N-representability conditions beyond T1 and T2: 5 electrons in 6 orbitals of the radical cation of carbonyl ylide with its C1–O and O–C3 bonds stretched to 2.00 Å

C₂H₄O⁺, the radical cation of carbonyl ylide (SMILES C=[O+][CH2-], with its heavy atoms numbered from the left), with its C1–O and O–C3 bonds stretched from 1.29 to 2.00 Å. We keep 5 electrons in 6 atom-centred combinations of ROHF/cc-pVDZ orbitals of the doublet, and freeze the other 18. They are 1 = sp(C1→O), 2 = p(O→C1), 3 = p(O→C3), 4 = sp(C3→O), 5 = px(C1), 6 = px(C3).

H = Σ h_pq E_pq + ½ Σ (pq|rs)(E_pq E_rs − δ_qr E_ps), where E_pq = a_p†a_q + b_p†b_q, and a and b annihilate up and down electrons. Our bounds are for this finite model, defined by these rounded integrals, with h_pq = h_qp, (pq|rs) = (qp|rs) = (rs|pq) and all others zero. All energies are in millihartree.
h11 = −1876, h22 = −2600, h33 = −2600, h44 = −1876, h55 = −1660, h66 = −1660, h12 = −135, h13 = −3, h14 = −9, h23 = −75, h24 = −3, h34 = −135, h56 = −34
(11|11) = 671, (11|22) = 354, (11|33) = 297, (11|44) = 178, (11|55) = 537, (11|66) = 163, (22|22) = 836, (22|33) = 726, (22|44) = 297, (22|55) = 287, (22|66) = 254, (33|33) = 836, (33|44) = 354, (33|55) = 254, (33|66) = 287, (44|44) = 671, (44|55) = 163, (44|66) = 537, (55|55) = 563, (55|66) = 151, (66|66) = 563
(12|12) = 9, (13|13) = 2, (15|15) = 39, (23|23) = 53, (24|24) = 2, (25|25) = 2, (26|26) = 2, (34|34) = 9, (35|35) = 2, (36|36) = 2, (46|46) = 39, (56|56) = 1
(11|13) = −4, (11|14) = −4, (11|23) = 2, (11|24) = 6, (11|34) = −2, (11|56) = 7, (22|12) = −14, (22|13) = 7, (22|14) = −1, (22|23) = 9, (22|24) = 10, (22|34) = −18, (22|56) = 16, (33|12) = −18, (33|13) = 10, (33|14) = −1, (33|23) = 9, (33|24) = 7, (33|34) = −14, (33|56) = 16, (44|12) = −2, (44|13) = 6, (44|14) = −4, (44|23) = 2, (44|24) = −4, (44|56) = 7, (55|12) = −8, (55|13) = −3, (55|14) = −3, (55|23) = 1, (55|24) = 5, (55|34) = −1, (55|56) = 6, (66|12) = −1, (66|13) = 5, (66|14) = −3, (66|23) = 1, (66|24) = −3, (66|34) = −8, (66|56) = 6
(12|13) = −1, (12|23) = 3, (12|34) = 2, (12|56) = −1, (13|23) = −2, (14|23) = 1, (15|25) = −1, (15|26) = −1, (15|35) = −1, (15|45) = −1, (15|46) = 1, (16|46) = −1, (23|24) = −2, (23|34) = 3, (24|34) = −1, (25|26) = 1, (26|46) = −1, (34|56) = −1, (35|36) = 1, (35|46) = −1, (36|46) = −1

We want a narrow window on the energy E of the lowest doublet. What should we reach for if even the three-index conditions T1 and T2 aren't enough? The variational 2-RDM (two-electron reduced density matrix) lower bound, or bootstrap, is a semidefinite program. Its unknowns are the one- and two-body moments (expectation values), and it minimizes ⟨H⟩ under conditions that the true state meets. The moments that it finds, the minimizer, need not be those of any state. They can be taken real, and averaged over spin rotations and the changes of orbitals' signs that leave H unchanged. For an open shell, averaging over rotations makes the program smaller but the bound weaker. We start with the sum rules ⟨N⟩ = 5, ⟨E_pq N⟩ = 5⟨E_pq⟩ and ⟨S²⟩ = ¾, and with ⟨O†O⟩ ≥ 0 for every O that removes two electrons (the P condition), adds two (Q) or moves one (G). Once we have added the three-index conditions, we set a target for the gap. At each step we try several further conditions, and keep the cheapest that meets the target, or else the cheapest that gains at least three quarters as much as the best.

For orbital 1, say, n1 = E11, q1 = n1 − 1, S1 is its spin, and s1 projects on single occupation. A configuration lists the number of electrons in each orbital. The upper bound comes from a trial state, here the lowest doublet eigenvector, at −7666.377. Its main configurations, with their weights rounded down, are 111110 19.8%, 111101 19.8%, 021110 15.3%, 112001 15.3%, 020210 4.2%, 202001 4.2%. Numbers are computed in floating point unless they are called proved. Proved bounds are rounded outwards. Unproved energies and gains can be off by 1 in their last digit, as we round them so that they add up. Working uses the printed numbers, an expectation value given without working uses the unrounded moments, and a 0 may be a small number rounded.

P, Q and G give −7688.793, which leaves a gap of 22.416. We show a few of the moments, rounded, in units of 10⁻³. We mostly pick ones that differ a lot from the trial state's, or that a test below depends on.
moment | meaning | trial state | minimizer
s2 | p(O→C1) singly occupied | 632 | 680
q1q5 | excess electrons in sp(C1→O) times excess electrons in px(C1) | −16 | −55
q4q6 | excess electrons in sp(C3→O) times excess electrons in px(C3) | −16 | −55
S1·S4 | spin correlation of sp(C1→O) and sp(C3→O) | 16 | 44
S2·S3 | spin correlation of p(O→C1) and p(O→C3) | 19 | 53
S3·S4 | spin correlation of p(O→C3) and sp(C3→O) | −463 | −494
E32² | a pair from p(O→C1) to p(O→C3) | −6 | −33
Against the trial state, the minimizer changes the terms of H that move no electrons by −46.68. Among the others, it saves most on moving a pair from p(O→C1) to p(O→C3) (−1.46).

Erdahl's T1 condition is ⟨O†O + OO†⟩ ≥ 0 for any sum O of products of three annihilators. The three-body terms cancel. T2 is like T1, but for products of a creator followed by two annihilators. The negative eigenvalues of the whole T1 matrix, over spin orbitals, add up to −535 in those units, with most weight on products of the orbitals 125 (11%), 346 (11%), 124 (9%) and 134 (9%). Those of T2 add up to −2434, led by 2†34 (3%), 3†12 (3%), 1†12 (3%) and 4†34 (3%).

To find the numbered tests, we scan thousands of simple inequalities at the minimizer, and pick a few that it breaks, favouring short ones with a large estimated gain.

(1) An odd number of electrons in p(O→C3) and sp(C3→O) leaves a net spin. With Y = q3 + q4 + 2 q6 + 1 and T = S3 + S4, Y + 2Tz is odd, so its square is at least 1, and averaging over rotations gives 3Y² + 4T² ≥ 3.
⟨Y²⟩ = ⟨7 + 2 q3 + 2 q4 + 4 q6 − s3 − s4 − 4 s6 + 2 q3q4 + 4 q3q6 + 4 q4q6⟩ = 7000 + 2(177) + 2(−172) + 4(−505) − 680 − 659 − 4(493) + 2(−318) + 4(16) + 4(−55) = 887
⟨T²⟩ = ⟨¾ s3 + ¾ s4 + 2 S3·S4⟩ = ¾(680) + ¾(659) + 2(−494) = 16.25
⟨3Y² + 4T² − 3⟩ = 3(887) + 4(16.25) − 3000 = −274, which is impossible. The trial state gives 48.

(2) X = −q1 − q2 − q5, or 3 less the electrons in sp(C1→O), p(O→C1) and px(C1), takes integer values, so X² ≥ X.
⟨X⟩ = ⟨−q1 − q2 − q5⟩ = −(−172) − 177 − (−505) = 500
⟨X²⟩ = ⟨3 − s1 − s2 − s5 + 2 q1q2 + 2 q1q5 + 2 q2q5⟩ = 3000 − 659 − 680 − 493 + 2(−318) + 2(−55) + 2(16) = 454
⟨½X(X − 1)⟩ = ½(454) − ½(500) = −23, which is impossible. The trial state gives 1.1.

T2′ extends T2 by letting each of its two squares add its own single annihilators, on any of the same orbitals, to O.
Adding all of T1, which costs 2695, leaves 16.558. Adding all of T2′ as well, which costs 30201, leaves 8.726.

Step 1. Together they give −7675.103, which leaves a gap of 8.726. We set a target of 0.4. The unit is now 10⁻⁴.
moment | meaning | trial state | minimizer
q3 | excess electrons in p(O→C3) | 1922 | 1807
q4q6 | excess electrons in sp(C3→O) times excess electrons in px(C3) | −163 | −417
S2·S3 | spin correlation of p(O→C1) and p(O→C3) | 189 | 298
S2·S5 | spin correlation of p(O→C1) and px(C1) | −254 | −355
E41 | an electron from sp(C1→O) to sp(C3→O) | −707 | −613
Against the trial state, the minimizer changes the terms of H that move no electrons by −27.27. Among the others, it saves most on moving an electron from sp(C1→O) to sp(C3→O) (−0.30), then two electrons from p(O→C1) and p(O→C3) to sp(C1→O) and sp(C3→O) (−0.18), then a pair from p(O→C1) to p(O→C3) (−0.15).

(3) An odd number of electrons in p(O→C3) and sp(C3→O) leaves a net spin. With Y = q3 + q4 + 2 q6 + 1 and T = S3 + S4, Y + 2Tz is odd, so 3Y² + 4T² ≥ 3.
⟨Y²⟩ = ⟨7 + 2 q3 + 2 q4 + 4 q6 − s3 − s4 − 4 s6 + 2 q3q4 + 4 q3q6 + 4 q4q6⟩ = 70000 + 2(1807) + 2(−1796) + 4(−5011) − 6584 − 6500 − 4(4979) + 2(−3295) + 4(101) + 4(−417) = 9124
⟨T²⟩ = ⟨¾ s3 + ¾ s4 + 2 S3·S4⟩ = ¾(6584) + ¾(6500) + 2(−4691) = 431
⟨3Y² + 4T² − 3⟩ = 3(9124) + 4(431) − 30000 = −904, which is impossible. The trial state gives 477.

(4) X = −q3 − q4 − q6, or 3 less the electrons in p(O→C3), sp(C3→O) and px(C3), takes integer values, so X² ≥ X.
⟨X⟩ = ⟨−q3 − q4 − q6⟩ = −1807 − (−1796) − (−5011) = 5000
⟨X²⟩ = ⟨3 − s3 − s4 − s6 + 2 q3q4 + 2 q3q6 + 2 q4q6⟩ = 30000 − 6584 − 6500 − 4979 + 2(−3295) + 2(101) + 2(−417) = 4715
⟨½X(X − 1)⟩ = ½(4715) − ½(5000) = −142.5, which is impossible. The trial state gives 10.8.

We can ask that a few orbitals have a positive reduced density matrix, with only the electron numbers and spins that the other orbitals can complete. Its higher moments are new unknowns, shared with any other condition on those orbitals. Three-positivity is ⟨O†O⟩ ≥ 0 for every O with terms of degree one and three, with the three-body moments as new unknowns.
A condition's cost is its number of Lagrange multipliers: one for an equation or inequality, and r(r + 1)/2 for each spin block with r rows, which makes 2034 for P, Q and G. Its least eigenvalue is that of its matrix at the current minimizer, in the moments' units, with a row for each distinct product of operators. Its gain is the rise in the bound when we add it and solve again. A density matrix has a row for each allowed state. Higher moments are chosen to make the least eigenvalue as large as possible, even where kept conditions share them.
To search for good orbitals for a type and size of condition, we find its least eigenvalue on up to 20 sets, and try those where it is lowest. Other candidates may just take the orbitals of a numbered test.
condition | cost | least eigenvalue | gain
(4) alone | 1 | – | 0.788
(3) for every choice of orbitals | 60 | – | 0.239
density matrix of {1,2,5} | 104 | −5.3 | 2.540
density matrix of {1,2,3,5} | 846 | −2.3 | 4.640
density matrix of {1,2,5,6} | 846 | −2.6 | 3.869
density matrix of {3,4,5,6} | 846 | −2.6 | 3.869
density matrices of all triples | 2080 | −5.4 | 3.395
three-positivity on {2,3,4,6} | 5732 | −30 | 3.642
three-positivity on {1,2,3,5,6} | 21330 | −34 | 4.516
three-positivity on {2,3,4,5,6} | 21330 | −34 | 4.516
We keep the density matrix of {1,2,3,5}, and the gap falls to 4.086.

Step 2.
moment | meaning | trial state | minimizer
q3q6 | excess electrons in p(O→C3) times excess electrons in px(C3) | 60 | 242
S3·S6 | spin correlation of p(O→C3) and px(C3) | −254 | −334
S4·S6 | spin correlation of sp(C3→O) and px(C3) | 234 | 326
E32 | an electron from p(O→C1) to p(O→C3) | 1256 | 1264
E41 | an electron from sp(C1→O) to sp(C3→O) | −707 | −675

The Brillouin conditions are ⟨[H, E_pq]⟩ = 0, which holds in any eigenstate.
condition | cost | least eigenvalue | gain
Brillouin conditions | 15 | – | 0.041
density matrix of {3,4,6} | 104 | −4.4 | 1.226
density matrix of {1,3,4,6} | 846 | −2.0 | 3.028
density matrix of {2,3,4,6} | 846 | −2.0 | 3.403
density matrix of {3,4,5,6} | 846 | −2.4 | 2.748
three-positivity on {3,4,5,6} | 5732 | −27 | 2.406
three-positivity on {1,3,4,5,6} | 21330 | −32 | 3.226
three-positivity on {2,3,4,5,6} | 21330 | −34 | 3.462
We keep the density matrix of {2,3,4,6}, and the gap falls to 0.683.

Step 3.
moment | meaning | trial state | minimizer
S1·S6 | spin correlation of sp(C1→O) and px(C3) | 31 | 45
S2·S6 | spin correlation of p(O→C1) and px(C3) | −43 | −62
S3·S5 | spin correlation of p(O→C3) and px(C1) | −43 | −62
E31 | an electron from sp(C1→O) to p(O→C3) | −196 | −208
E65 | an electron from px(C1) to px(C3) | −4196 | −4249

condition | cost | least eigenvalue | gain
density matrix of {1,5,6} | 104 | 0.04 | 0.000
density matrix of {1,2,3,4} | 846 | −0.23 | 0.342
density matrix of {1,2,5,6} | 846 | −0.48 | 0.119
density matrix of {3,4,5,6} | 846 | −0.48 | 0.119
three-positivity on {3,4,5,6} | 5732 | −3.8 | 0.064
three-positivity on {1,2,3,5,6} | 21330 | −5.6 | 0.241
three-positivity on {2,3,4,5,6} | 21330 | −5.6 | 0.241
The last addition has cut the gain of three-positivity on {3,4,5,6} from 2.406 to 0.064. We keep the density matrix of {1,2,3,4}, and the gap falls to 0.341.

These three additions cost 2538, and meet the target. Leaving out each addition in turn would lose 2.503, 2.503 and 0.342. With our additions but without T2′, the gap would be 1.203. For the member of the multiplet with Sz = S, which S₊ annihilates, instead of the average over rotations, P, Q, G, T1 and T2′ alone would leave 2.614.

For the conditions that we kept, the Lagrange multipliers write H as a constant plus terms with nonnegative expectation values (a sum-of-squares certificate, too long to print). Rounding them and the trial state, checking in exact arithmetic and rounding the result outwards proves −7666.719 ≤ E ≤ −7666.376.
Evaluating the certificate in the trial state shows where the remaining gap is, rounded so as to add up: 0.012 in P, 0.282 in all of T2′, 0.019 in the density matrix of {1,2,3,5}, 0.019 in the density matrix of {2,3,4,6} and 0.009 in the density matrix of {1,2,3,4}. The other conditions have under 0.001 each.